LiHe₃⁸⁺ as a tall trigonal pyramid: a lower bound from the local energy of a combination of Slater functions

An electron moves around these fixed nuclei, with positions (x, y, z) in bohr:
  1: charge 3 at (0, 0, 0.66)
  2: charge 2 at (0.65, 0, −0.74)
  3: charge 2 at (−0.32, 0.56, −0.74)
  4: charge 2 at (−0.32, −0.56, −0.74)
E is the ground-state energy. In atomic units, without the constant repulsion between the nuclei, H = −∇²/2 + V, where V is the sum over the nuclei of −(charge)/(distance from the nucleus). Write Δ for ∇².
A variational calculation with many Gaussians gives E ≈ −8.877 (computed). The task is to prove a lower bound without a basis set.

Terms that are alike share a coefficient, and are written as sums:
  Σ is over all the nuclei
  Σ_A is over nucleus 1
  Σ_B is over nuclei 2, 3 and 4
  Σ_K is over the pairs (2, 3), (2, 4) and (3, 4), 1.1 apart
  Σ_L is over the pairs (1, 2), (1, 3) and (1, 4), 1.5 apart
  Σ_T is over the triple (2, 3, 4)
  Σ_U is over the triples (1, 2, 3), (1, 2, 4) and (1, 3, 4)
Inside a sum, a, b and d are the electron's distances from the first, second and third nucleus. So |∇a| = 1 and Δa = 2/a, and c = ∇a·∇b is the cosine of the angle between the directions to the two nuclei. Also r² = x² + y² + z².

For a positive function P, which may have cusps but no kink across a surface, the local energy of φ = P is
  W = Hφ/φ = V − ΔP/(2P).
For any state ψ, integration by parts gives ⟨ψ|H − W|ψ⟩ = ∫|∇ψ − ψ∇φ/φ|²/2 ≥ 0, so E ≥ inf W (Barta's inequality). If P is a linear combination of fixed functions, W ≥ a given bound is one linear constraint on the coefficients for each point, so the best bound comes from linear programs, and needs no integrals. Only a few constraints are active. Adding a multiple of f to P changes W at the rate ((V − W)f − Δf/2)/P. The sum of these rates, weighted by the active constraints' Lagrange multipliers, is the rate at which the best bound starts to change, so it gives the coefficient's sign. The exception is an f that outgrows P far away, as a negative coefficient would then make P negative. Limits are for ε → 0⁺. Where W diverges, the constraint is that its leading coefficient is not negative, and the rates are those of that coefficient. The rates use the printed coefficients. Multipliers and optimized values are only computed. The multipliers add up to 1, apart from those where W diverges, and negligible ones are left out. “Proved” means that P > 0 and W ≥ the bound were verified for all configurations by interval arithmetic on boxes, with 1/r as a coordinate far away, and with each pole bounded through its coefficient. Proved bounds are rounded down, and the gaps and their percentages come from the bounds and E as printed.

Far away, W tends to −k²/2 if P falls off as exp(−kr), so the bound can only approach E if k ≤ √(−2E) ≈ 4.21. Start with equal orbitals on all the nuclei, P = Σ(exp(−4a)). At a nucleus, W has a pole with coefficient 4/P minus the charge. For one nucleus of each kind:
  nucleus 1: P ≈ 1.006, coefficient 0.976
  nucleus 2: P ≈ 1.025, coefficient 1.902
No pole is negative, and E ≥ −13.9 is proved, which leaves a gap of 5.0 to the computed E. W is lowest at (0, 0, −0.2), 0.84 from nuclei 3 and 4, which is constraint (1).

Each new term comes from a scan of simple ones, with exponents and constants sized from the variational calculation. Every candidate in turn is added, with all the coefficients roughly optimized, and is set aside if that fails or makes them very large. One of the rest is picked by how close its bound comes to the computed E, with a penalty for a long formula. The other candidates shown are sampled afterwards, favouring those that gain, but leaving out any that beat it or nearly tie. Pairs of the candidates shown are tried too, though some may be skipped. A pair is kept only if it looks clearly better than those tried that include the term picked and have no tiny coefficient. The search also tries dropping a term that it added earlier. These tries are reported only when they are adopted.

Round 1. About 80 candidates are tried for a term βf, including these:
  f = Σ_U((a + b + d) exp(−1.4a − 1.4b − 1.4d)).
  f = Σ_K(exp(−2a − 2b)/(a + b)), Δf = Σ_K((−4/(a(a + b)) − 4/(b(a + b)) + 8(1 + c)/(a + b) − 2/(a(a + b)²) − 2/(b(a + b)²) + 8(1 + c)/(a + b)² + 4(1 + c)/(a + b)³) exp(−2a − 2b)).
  f = Σ_K((a + b)² exp(−2a − 2b)), Δf = Σ_K((4(a + b)/a − 4(a + b)²/a + 4(a + b)/b − 4(a + b)²/b + 4(1 + c) − 16(1 + c)(a + b) + 8(1 + c)(a + b)²) exp(−2a − 2b)). It outgrows P far away, so β ≥ 0.
  f = Σ_K(exp(−5a − 5b)), Δf = Σ_K((−10/a − 10/b + 50 + 50c) exp(−5a − 5b)).
  f = Σ_A(a² exp(−4a)), Δf = Σ_A((6 − 24a + 16a²) exp(−4a)). It outgrows P far away, so β ≥ 0.
  f = Σ_T(exp(−1.4a − 1.4b − 1.4d)).
  f = Σ_L((b² − a²) exp(−6b)), Δf = Σ_L((12a²/b − 36b − 36a² + 24ac + 36b²) exp(−6b)).
With all the coefficients optimized again:
  f | rate at (1) | best β | bound
  Σ_U((a + b + d) exp(−1.4a − 1.4b − 1.4d)) | 10 | 2.6 | −10.2
  Σ_K(exp(−2a − 2b)/(a + b)) | 0.69 | 1.0 | −13.7
  Σ_K((a + b)² exp(−2a − 2b)) | 11 | 0.86 | −11.6
  Σ_K(exp(−5a − 5b)) | −0.062 | −3.3 | −13.7
  Σ_A(a² exp(−4a)) | 0.91 | 4.5 | −13.2
  Σ_T(exp(−1.4a − 1.4b − 1.4d)) | 1.0 | 8.5 | −12.8
  Σ_L((b² − a²) exp(−6b)) | 2.4 | 0.20 | −13.5
Keep Σ_U((a + b + d) exp(−1.4a − 1.4b − 1.4d)), so that P = Σ(exp(−4a)) + β Σ_U((a + b + d) exp(−1.4a − 1.4b − 1.4d)).
With β = 2.6, E ≥ −10.18 is proved, which leaves a gap of 1.3.
At the optimum, the active constraints are:
  (1) (0, 0, −1), 0.70 from nuclei 2, 3 and 4: multiplier 0.55
  (2) (0, 0, 0.45), 0.21 from nucleus 1: multiplier 0.45

Round 2. About 70 candidates are tried for a term γf, including these:
  f = Σ_B(exp(−4a)), Δf = Σ_B((16 − 8/a) exp(−4a)).
  f = Σ_L(exp(−4b)/(2 + a)), Δf = Σ_L((−8/(b(2 + a)) + 16/(2 + a) − 2/(a(2 + a)²) + 8c/(2 + a)² + 2/(2 + a)³) exp(−4b)).
  f = Σ_L((b² − a²) exp(−6b)).
  f = Σ_L(exp(−3.2a − 0.8b)), Δf = Σ_L((−6.4/a − 1.6/b + 0.64(17 + 8c)) exp(−3.2a − 0.8b)).
  f = Σ_K((a + b) exp(−2a − 2b)), Δf = Σ_K((2/a + 2/b − 16 − 4a/b − 4b/a + 8a + 8b − 8c + 8ac + 8bc) exp(−2a − 2b)). It outgrows P far away, so γ ≥ 0.
  f = Σ_K(exp(−4b)/(2 + a) + exp(−4a)/(2 + b)), Δf = Σ_K((−8/(a(2 + b)) + 16/(2 + b) − 2/(b(2 + b)²) + 8c/(2 + b)² + 2/(2 + b)³) exp(−4a) + (−8/(b(2 + a)) + 16/(2 + a) − 2/(a(2 + a)²) + 8c/(2 + a)² + 2/(2 + a)³) exp(−4b)).
With all the coefficients optimized again:
  f | rates at (1), (2) | weighted sum | best γ | bound
  Σ_B(exp(−4a)) | −0.90, −0.22 | −0.59 | −0.83 | −9.68
  Σ_L(exp(−4b)/(2 + a)) | −0.28, −0.073 | −0.19 | −2.1 | −9.74
  Σ_L((b² − a²) exp(−6b)) | 2.0, −0.023 | 1.1 | 0.17 | −9.99
  Σ_L(exp(−3.2a − 0.8b)) | −0.059, 2.6 | 1.1 | 0.41 | −9.94
  Σ_K((a + b) exp(−2a − 2b)) | 1.3, −0.45 | 0.51 | 0.25 | −10.10
  Σ_K(exp(−4b)/(2 + a) + exp(−4a)/(2 + b)) | −0.45, −0.14 | −0.31 | −0.71 | −9.97
Keep Σ_B(exp(−4a)), so that P = Σ(exp(−4a)) + β Σ_U((a + b + d) exp(−1.4a − 1.4b − 1.4d)) + γ Σ_B(exp(−4a)).
With γ = −0.8 and β = 1.5, E ≥ −9.69 is proved, which leaves a gap of 0.81.
At the optimum, the active constraints are:
  (1) (0, 0, 0.34), 0.32 from nucleus 1: multiplier 0.92
  (2) (−0.21, 0.37, −0.82), 0.23 from nucleus 3: multiplier 0.08

Round 3. About 70 candidates are tried for a term δf, including these:
  f = z² exp(−4√(1 + r²))/(1 + r²), Δf = (2/(1 + r²) − 28z²/((1 + r²)√(1 + r²)) − 14z²/(1 + r²)² + 16r²z²/(1 + r²)² + 20r²z²/((1 + r²)²√(1 + r²)) + 8r²z²/(1 + r²)³) exp(−4√(1 + r²)).
  f = Σ_K(exp(−2a − 4b) + exp(−4a − 2b)), Δf = Σ_K((−4/a − 8/b + 20 + 16c) exp(−2a − 4b) + (−8/a − 4/b + 20 + 16c) exp(−4a − 2b)).
  f = Σ_U(exp(−1.4a − 1.4b − 1.4d)).
  f = Σ_L(exp(−2a − 2b)/(a + b)), Δf = Σ_L((−4/(a(a + b)) − 4/(b(a + b)) + 8(1 + c)/(a + b) − 2/(a(a + b)²) − 2/(b(a + b)²) + 8(1 + c)/(a + b)² + 4(1 + c)/(a + b)³) exp(−2a − 2b)).
With all the coefficients optimized again:
  f | rates at (1), (2) | weighted sum | best δ | bound
  z² exp(−4√(1 + r²))/(1 + r²) | 0.012, −0.0031 | 0.011 | 20 | −9.52
  Σ_K(exp(−2a − 4b) + exp(−4a − 2b)) | −0.088, 3.8 | 0.22 | 0.061 | −9.67
  Σ_U(exp(−1.4a − 1.4b − 1.4d)) | 0.15, −0.014 | 0.14 | 0.074 | −9.67
  Σ_L(exp(−2a − 2b)/(a + b)) | 0.75, −0.15 | 0.68 | 0.022 | −9.66
Keep z² exp(−4√(1 + r²))/(1 + r²), so that P = Σ(exp(−4a)) + β Σ_U((a + b + d) exp(−1.4a − 1.4b − 1.4d)) + γ Σ_B(exp(−4a)) + δz² exp(−4√(1 + r²))/(1 + r²).
With δ = 20, γ = −0.7 and β = 1.7, E ≥ −9.53 is proved, which leaves a gap of 0.65.
At the optimum, the active constraints are:
  (1) (0.4, 0, −0.96), 0.33 from nucleus 2: multiplier 0.63
  (2) (0, 0, 0.4), 0.26 from nucleus 1: multiplier 0.24
  (3) (0, 0, 0.1), 0.56 from nucleus 1: multiplier 0.13

Round 4. So far k = 4. Try other values in P = Σ(exp(−ka)) + β Σ_U((a + b + d) exp(−ka/3 − kb/3 − kd/3)) + γ Σ_B(exp(−ka)) + δz² exp(−k√(1 + r²))/(1 + r²), with k/3 rounded up to two digits, optimizing the coefficients for each:
  k = 3: set aside (meaning that the optimization failed, or made a coefficient far larger)
  k = 3.3: −10.09
  k = 3.6: −9.83
  k = 3.9: −9.68
  k = 4: −9.52
  k = 4.2: −9.58
So k stays at 4.

Round 5. About 70 candidates are tried for a term ηf, including these:
  f = Σ_A(a² exp(−4a)). It outgrows P far away, so η ≥ 0.
  f = Σ_A(a exp(−6a)), Δf = Σ_A((2/a − 24 + 36a) exp(−6a)).
  f = z exp(−6√(1 + r²)), Δf = (36r²z/(1 + r²) + 6r²z/((1 + r²)√(1 + r²)) − 30z/√(1 + r²)) exp(−6√(1 + r²)).
  f = Σ_K((a + b) exp(−2a − 2b)). It outgrows P far away, so η ≥ 0.
  f = Σ_B(exp(−4a)/(0.5 + a)), Δf = Σ_B((−8/(a(0.5 + a)) + 16/(0.5 + a) − 2/(a(0.5 + a)²) + 8/(0.5 + a)² + 2/(0.5 + a)³) exp(−4a)).
  f = Σ_L(exp(−2a − 2b)/(a + b)).
  f = Σ_L((b − a) exp(−4b)), Δf = Σ_L((−2/a + 2/b − 16 + 8a/b − 16a + 16b + 8c) exp(−4b)).
With all the coefficients optimized again:
  f | rates at (1), (2), (3) | weighted sum | best η | bound
  Σ_A(a² exp(−4a)) | −0.048, −0.47, 0.18 | −0.12 | no gain (meaning under about 1% of what is left to gain)
  Σ_A(a exp(−6a)) | −0.0031, 0.56, −0.056 | 0.13 | 0.31 | −9.51
  z exp(−6√(1 + r²)) | 0.0013, 0.0043, 0.0072 | 0.0028 | 74 | −9.44
  Σ_K((a + b) exp(−2a − 2b)) | 0.91, −0.52, −0.35 | 0.40 | no gain
  Σ_B(exp(−4a)/(0.5 + a)) | −2.0, −0.18, −0.51 | −1.4 | −0.020 | −9.50
  Σ_L(exp(−2a − 2b)/(a + b)) | −0.17, 0.58, 0.67 | 0.12 | no gain
  Σ_L((b − a) exp(−4b)) | −0.85, −0.038, 0.50 | −0.48 | −0.065 | −9.50
Keep z exp(−6√(1 + r²)), so that P = Σ(exp(−4a)) + β Σ_U((a + b + d) exp(−1.4a − 1.4b − 1.4d)) + γ Σ_B(exp(−4a)) + δz² exp(−4√(1 + r²))/(1 + r²) + ηz exp(−6√(1 + r²)).
With η = 70, δ = 17, γ = −0.73 and β = 1.7, E ≥ −9.46 is proved, which leaves a gap of 0.58.
At the optimum, the active constraints are:
  (1) (0.38, 0, −0.94), 0.34 from nucleus 2: multiplier 0.85
  (2) (0, 0, −0.15), 0.81 from nucleus 1: multiplier 0.1
  (3) (0, 0, 0.48), 0.18 from nucleus 1: multiplier 0.05

Round 6. About 70 candidates are tried for a term ζf, including these:
  f = Σ_K((a + b) exp(−2a − 2b)). It outgrows P far away, so ζ ≥ 0.
  f = Σ_K(exp(−2a − 4b) + exp(−4a − 2b)).
  f = Σ_K((a² − b²) exp(−6a) + (b² − a²) exp(−6b)), Δf = Σ_K((−36a + 12b²/a + 36a² − 36b² + 24bc) exp(−6a) + (12a²/b − 36b − 36a² + 24ac + 36b²) exp(−6b)).
  f = Σ_L(exp(−3a − 3b)), Δf = Σ_L((−6/a − 6/b + 18 + 18c) exp(−3a − 3b)).
With all the coefficients optimized again:
  f | rates at (1), (2), (3) | weighted sum | best ζ | bound
  Σ_K((a + b) exp(−2a − 2b)) | 0.89, 0.033, −0.55 | 0.73 | 0.17 | −9.37
  Σ_K(exp(−2a − 4b) + exp(−4a − 2b)) | 1.3, −0.44, −0.042 | 1.1 | 0.053 | −9.40
  Σ_K((a² − b²) exp(−6a) + (b² − a²) exp(−6b)) | 10, 0.66, 0.010 | 8.6 | 0.018 | −9.29
  Σ_L(exp(−3a − 3b)) | −0.067, 0.14, 0.21 | −0.032 | −0.56 | −9.42
Keep Σ_K((a² − b²) exp(−6a) + (b² − a²) exp(−6b)), so that P = Σ(exp(−4a)) + β Σ_U((a + b + d) exp(−1.4a − 1.4b − 1.4d)) + γ Σ_B(exp(−4a)) + δz² exp(−4√(1 + r²))/(1 + r²) + ηz exp(−6√(1 + r²)) + ζ Σ_K((a² − b²) exp(−6a) + (b² − a²) exp(−6b)).
With ζ = 0.017, η = 40, δ = 11, γ = −0.78 and β = 1.33, E ≥ −9.3 is proved, which leaves a gap of 0.42.

So far, P = Σ(exp(−4a)) + 1.33 Σ_U((a + b + d) exp(−1.4a − 1.4b − 1.4d)) − 0.78 Σ_B(exp(−4a)) + 11z² exp(−4√(1 + r²))/(1 + r²) + 40z exp(−6√(1 + r²)) + 0.017 Σ_K((a² − b²) exp(−6a) + (b² − a²) exp(−6b))
gives E ≥ −9.3. The gap is 4.8% of the binding energy, −E.

The search went further. Those steps are left out, as each gained little or was not proved, but they did lead to a better bound. The best one proved is E ≥ −9.25, which leaves a gap of 0.37, and comes from
  P = Σ(exp(−4a)) + 1.17 Σ_U((a + b + d) exp(−1.4a − 1.4b − 1.4d)) − 0.77 Σ_B(exp(−4a)) + 18z² exp(−4√(1 + r²))/(1 + r²) + 70z exp(−6√(1 + r²)) + 0.02 Σ_K((a² − b²) exp(−6a) + (b² − a²) exp(−6b)) + 0.4 exp(−4√(0.3 + r²)).